Anticommuting sets for eight Majorana fermions with eleven couplings

The γᵢ are Hermitian, with γᵢγⱼ + γⱼγᵢ = 2δᵢⱼ, and act on 16 states, of both fermion parities. A string is a Hermitian product such as iγ₁γ₂, and squares to 1. Enclose the lowest eigenvalue E₀ of
  (a) H = iγ₅γ₇ − 2γ₁γ₂γ₃γ₄ + 2γ₁γ₂γ₄γ₇ + γ₂γ₃γ₄γ₅ − 2γ₂γ₄γ₆γ₇ + 2γ₂γ₄γ₇γ₈ + γ₃γ₄γ₅γ₇ − 2γ₃γ₅γ₇γ₈ + 2γ₃γ₆γ₇γ₈ − 2γ₄γ₅γ₆γ₈ − γ₄γ₆γ₇γ₈
  (b) H = 4iγ₅γ₇ + 3γ₁γ₂γ₃γ₄ + 2γ₁γ₂γ₄γ₇ + 2γ₂γ₃γ₄γ₅ − 3γ₂γ₄γ₆γ₇ − 2γ₂γ₄γ₇γ₈ − 2γ₃γ₄γ₅γ₇ − 3γ₃γ₅γ₇γ₈ + 3γ₃γ₆γ₇γ₈ + γ₄γ₅γ₆γ₈ − 3γ₄γ₆γ₇γ₈

Bounds are rounded outwards (lower ones down, upper ones up). Percentages come from the rounded numbers as printed.

(a) Giving each term its own lowest eigenvalue, E₀ ≥ −18. These terms anticommute:
  iγ₅γ₇ with γ₁γ₂γ₄γ₇, γ₂γ₃γ₄γ₅, γ₂γ₄γ₆γ₇, γ₂γ₄γ₇γ₈, γ₃γ₆γ₇γ₈, γ₄γ₅γ₆γ₈, γ₄γ₆γ₇γ₈
  γ₁γ₂γ₃γ₄ with γ₁γ₂γ₄γ₇, γ₂γ₃γ₄γ₅, γ₃γ₅γ₇γ₈, γ₃γ₆γ₇γ₈, γ₄γ₅γ₆γ₈, γ₄γ₆γ₇γ₈
  γ₁γ₂γ₄γ₇ with γ₂γ₄γ₆γ₇, γ₂γ₄γ₇γ₈, γ₃γ₅γ₇γ₈, γ₃γ₆γ₇γ₈, γ₄γ₅γ₆γ₈
  γ₂γ₃γ₄γ₅ with γ₃γ₄γ₅γ₇, γ₃γ₆γ₇γ₈, γ₄γ₆γ₇γ₈
  γ₂γ₄γ₆γ₇ with γ₂γ₄γ₇γ₈, γ₃γ₅γ₇γ₈, γ₄γ₆γ₇γ₈
  γ₂γ₄γ₇γ₈ with γ₄γ₆γ₇γ₈
  γ₃γ₄γ₅γ₇ with γ₃γ₅γ₇γ₈
  γ₃γ₅γ₇γ₈ with γ₃γ₆γ₇γ₈
  γ₃γ₆γ₇γ₈ with γ₄γ₆γ₇γ₈
  γ₄γ₅γ₆γ₈ with γ₄γ₆γ₇γ₈
A sum Σ aP of mutually anticommuting strings squares to Σ a², so it is at least −√(Σ a²). Splitting the terms into such groups,
  −2γ₁γ₂γ₃γ₄ + 2γ₁γ₂γ₄γ₇ − 2γ₃γ₅γ₇γ₈ + 2γ₃γ₆γ₇γ₈ ≥ −√(4 + 4 + 4 + 4) = −4
  γ₂γ₃γ₄γ₅ + γ₃γ₄γ₅γ₇ ≥ −√(1 + 1) = −√2
  iγ₅γ₇ − 2γ₂γ₄γ₆γ₇ + 2γ₂γ₄γ₇γ₈ − γ₄γ₆γ₇γ₈ ≥ −√(1 + 4 + 4 + 1) = −√10
  −2γ₄γ₅γ₆γ₈ ≥ −2
and E₀ ≥ −6 − √2 − √10 ≥ −10.5765.

Putting a = ⟨P⟩ gives Σ⟨P⟩² ≤ 1 on any such set. These inequalities can be added with weights, even where the sets overlap. The weighted sets
  5 × {γ₁γ₂γ₃γ₄, γ₁γ₂γ₄γ₇, γ₄γ₅γ₆γ₈}
  4 × {iγ₅γ₇, γ₁γ₂γ₄γ₇, γ₂γ₄γ₆γ₇, γ₂γ₄γ₇γ₈}
  3 × {γ₃γ₄γ₅γ₇, γ₃γ₅γ₇γ₈}
  4 × {γ₁γ₂γ₃γ₄, γ₁γ₂γ₄γ₇, γ₃γ₅γ₇γ₈, γ₃γ₆γ₇γ₈}
  3 × {γ₁γ₂γ₃γ₄, γ₂γ₃γ₄γ₅, γ₃γ₆γ₇γ₈, γ₄γ₆γ₇γ₈}
  3 × {iγ₅γ₇, γ₂γ₄γ₆γ₇, γ₂γ₄γ₇γ₈, γ₄γ₆γ₇γ₈}
add up to 7⟨iγ₅γ₇⟩² + 12⟨γ₁γ₂γ₃γ₄⟩² + 13⟨γ₁γ₂γ₄γ₇⟩² + 3⟨γ₂γ₃γ₄γ₅⟩² + 7⟨γ₂γ₄γ₆γ₇⟩² + 7⟨γ₂γ₄γ₇γ₈⟩² + 3⟨γ₃γ₄γ₅γ₇⟩² + 7⟨γ₃γ₅γ₇γ₈⟩² + 7⟨γ₃γ₆γ₇γ₈⟩² + 5⟨γ₄γ₅γ₆γ₈⟩² + 6⟨γ₄γ₆γ₇γ₈⟩² ≤ 22. By Cauchy–Schwarz, with each squared coupling divided by its coefficient in that sum,
  ⟨H⟩² ≤ 22·(1/7 + 4/12 + 4/13 + 1/3 + 4/7 + 4/7 + 1/3 + 4/7 + 4/7 + 4/5 + 1/6) = 141229/1365,
so E₀ ≥ −10.1718.

For an upper bound, start from the uniform mixture with γ₂γ₄γ₆γ₇ = γ₄γ₅γ₆γ₈ = 1, γ₃γ₆γ₇γ₈ = −1. With c = cos θ and s = sin θ, U = exp(iθG/2) has U†PU = cP + i·sPG if P anticommutes with G. Apply U in turn for
  G = iγ₆γ₈, c₁ = 21/29, s₁ = 20/29
  G = iγ₂γ₄γ₅γ₆γ₇γ₈, c₂ = 4/5, s₂ = −3/5
  G = iγ₁γ₆, c₃ = 15/17, s₃ = 8/17
  G = iγ₂γ₃γ₄γ₅γ₆γ₈, c₄ = 40/41, s₄ = −9/41
Only products of the fixed strings have nonzero means in the starting state, so ⟨iγ₅γ₇⟩ = ⟨γ₄γ₆γ₇γ₈⟩ = 0, ⟨γ₁γ₂γ₃γ₄⟩ = s₁c₂s₃c₄ = 5120/20213, ⟨γ₁γ₂γ₄γ₇⟩ = −c₁s₃ = −168/493, ⟨γ₂γ₃γ₄γ₅⟩ = s₂ = −3/5, ⟨γ₂γ₄γ₆γ₇⟩ = c₁c₃c₄ − s₁s₂s₄ = 10764/20213, ⟨γ₂γ₄γ₇γ₈⟩ = −s₁c₄ − c₁s₂c₃s₄ = −15301/20213, ⟨γ₃γ₄γ₅γ₇⟩ = −c₂c₄ = −32/41, ⟨γ₃γ₅γ₇γ₈⟩ = −s₁s₂c₄ − c₁c₃s₄ = 10995/20213, ⟨γ₃γ₆γ₇γ₈⟩ = −c₂c₃c₄ = −480/697, ⟨γ₄γ₅γ₆γ₈⟩ = c₃ = 15/17. This gives ⟨H⟩ = −2·(5120/20213) + 2·(−168/493) − 3/5 − 2·(10764/20213) + 2·(−15301/20213) − 32/41 − 2·(10995/20213) + 2·(−480/697) − 2·(15/17) ≤ −9.3776.

Hence −10.1718 ≤ E₀ ≤ −9.3776, a gap of 8.5% of the trial energy's depth below the spectrum's mean (at 0). Numerically (uncertified) E₀ ≈ −9.7910, so the upper bound has 52% of the slack. In the numerical ground state the sets have Σ⟨P⟩² ≈ 0.96, 0.97, 0.92, 0.94, 0.96, 0.96. Equality in the bound would need, among other things, ⟨γ₃γ₅γ₇γ₈⟩ ≈ 0.62, ⟨γ₂γ₃γ₄γ₅⟩ ≈ −0.72 and ⟨γ₂γ₄γ₆γ₇⟩ ≈ 0.62, where that state has 0.50, −0.53 and 0.53.

(b) Term by term, E₀ ≥ −28. Grouping the terms,
  3γ₁γ₂γ₃γ₄ + 2γ₁γ₂γ₄γ₇ − 3γ₃γ₅γ₇γ₈ + 3γ₃γ₆γ₇γ₈ ≥ −√(9 + 4 + 9 + 9) = −√31
  2γ₂γ₃γ₄γ₅ − 2γ₃γ₄γ₅γ₇ ≥ −√(4 + 4) = −2√2
  4iγ₅γ₇ − 3γ₂γ₄γ₆γ₇ − 2γ₂γ₄γ₇γ₈ − 3γ₄γ₆γ₇γ₈ ≥ −√(16 + 9 + 4 + 9) = −√38
  γ₄γ₅γ₆γ₈ ≥ −1
and E₀ ≥ −1 − 2√2 − √31 − √38 ≥ −15.5607.

The weighted sets
  1 × {iγ₅γ₇, γ₁γ₂γ₄γ₇, γ₄γ₅γ₆γ₈}
  1 × {iγ₅γ₇, γ₁γ₂γ₄γ₇, γ₂γ₄γ₆γ₇, γ₂γ₄γ₇γ₈}
  2 × {γ₃γ₄γ₅γ₇, γ₃γ₅γ₇γ₈}
  2 × {γ₁γ₂γ₃γ₄, γ₁γ₂γ₄γ₇, γ₃γ₅γ₇γ₈, γ₃γ₆γ₇γ₈}
  2 × {γ₁γ₂γ₃γ₄, γ₂γ₃γ₄γ₅, γ₃γ₆γ₇γ₈, γ₄γ₆γ₇γ₈}
  1 × {iγ₅γ₇, γ₂γ₃γ₄γ₅, γ₃γ₆γ₇γ₈, γ₄γ₆γ₇γ₈}
  3 × {iγ₅γ₇, γ₂γ₄γ₆γ₇, γ₂γ₄γ₇γ₈, γ₄γ₆γ₇γ₈}
add up to 6⟨iγ₅γ₇⟩² + 4⟨γ₁γ₂γ₃γ₄⟩² + 4⟨γ₁γ₂γ₄γ₇⟩² + 3⟨γ₂γ₃γ₄γ₅⟩² + 4⟨γ₂γ₄γ₆γ₇⟩² + 4⟨γ₂γ₄γ₇γ₈⟩² + 2⟨γ₃γ₄γ₅γ₇⟩² + 4⟨γ₃γ₅γ₇γ₈⟩² + 5⟨γ₃γ₆γ₇γ₈⟩² + ⟨γ₄γ₅γ₆γ₈⟩² + 6⟨γ₄γ₆γ₇γ₈⟩² ≤ 12. By Cauchy–Schwarz,
  ⟨H⟩² ≤ 12·(16/6 + 9/4 + 4/4 + 4/3 + 9/4 + 4/4 + 4/2 + 9/4 + 9/5 + 1 + 9/6) = 1143/5,
so E₀ ≥ −15.1196.

For an upper bound, start from the uniform mixture with iγ₁γ₂ = iγ₃γ₄ = 1, iγ₅γ₇ = −1. Apply U in turn for
  G = γ₄γ₆γ₇γ₈, c₁ = 15/17, s₁ = −8/17
  G = iγ₄γ₈, c₂ = 15/17, s₂ = 8/17
  G = γ₄γ₅γ₆γ₈, c₃ = 12/13, s₃ = −5/13
  G = γ₂γ₄γ₅γ₆, c₄ = 12/13, s₄ = −5/13
Then ⟨iγ₅γ₇⟩ = −c₁c₃c₄ = −2160/2873, ⟨γ₁γ₂γ₃γ₄⟩ = −c₁c₂c₃ = −2700/3757, ⟨γ₁γ₂γ₄γ₇⟩ = ⟨γ₂γ₃γ₄γ₅⟩ = ⟨γ₂γ₄γ₇γ₈⟩ = 0, ⟨γ₂γ₄γ₆γ₇⟩ = −c₁c₃s₄ = 900/2873, ⟨γ₃γ₄γ₅γ₇⟩ = c₂ = 15/17, ⟨γ₃γ₅γ₇γ₈⟩ = s₂c₄ = 96/221, ⟨γ₃γ₆γ₇γ₈⟩ = s₁c₂c₄ = −1440/3757, ⟨γ₄γ₅γ₆γ₈⟩ = s₁c₄ = −96/221, ⟨γ₄γ₆γ₇γ₈⟩ = −c₁s₃ = 75/221. This gives ⟨H⟩ = 4·(−2160/2873) + 3·(−2700/3757) − 3·(900/2873) − 2·(15/17) − 3·(96/221) + 3·(−1440/3757) − 96/221 − 3·(75/221) ≤ −11.7732.

Hence −15.1196 ≤ E₀ ≤ −11.7732, a gap of 28% of the trial energy's depth below the spectrum's mean (at 0). Numerically E₀ ≈ −13.6256, so the upper bound has 55% of the slack. In the ground state the sets have Σ⟨P⟩² ≈ 0.78, 0.90, 0.92, 0.93, 0.88, 0.82, 0.92. Equality in the bound would need, among other things, ⟨γ₃γ₅γ₇γ₈⟩ ≈ 0.60, ⟨γ₂γ₃γ₄γ₅⟩ ≈ −0.53 and ⟨γ₂γ₄γ₇γ₈⟩ ≈ 0.40, where that state has 0.31, −0.12 and 0.24.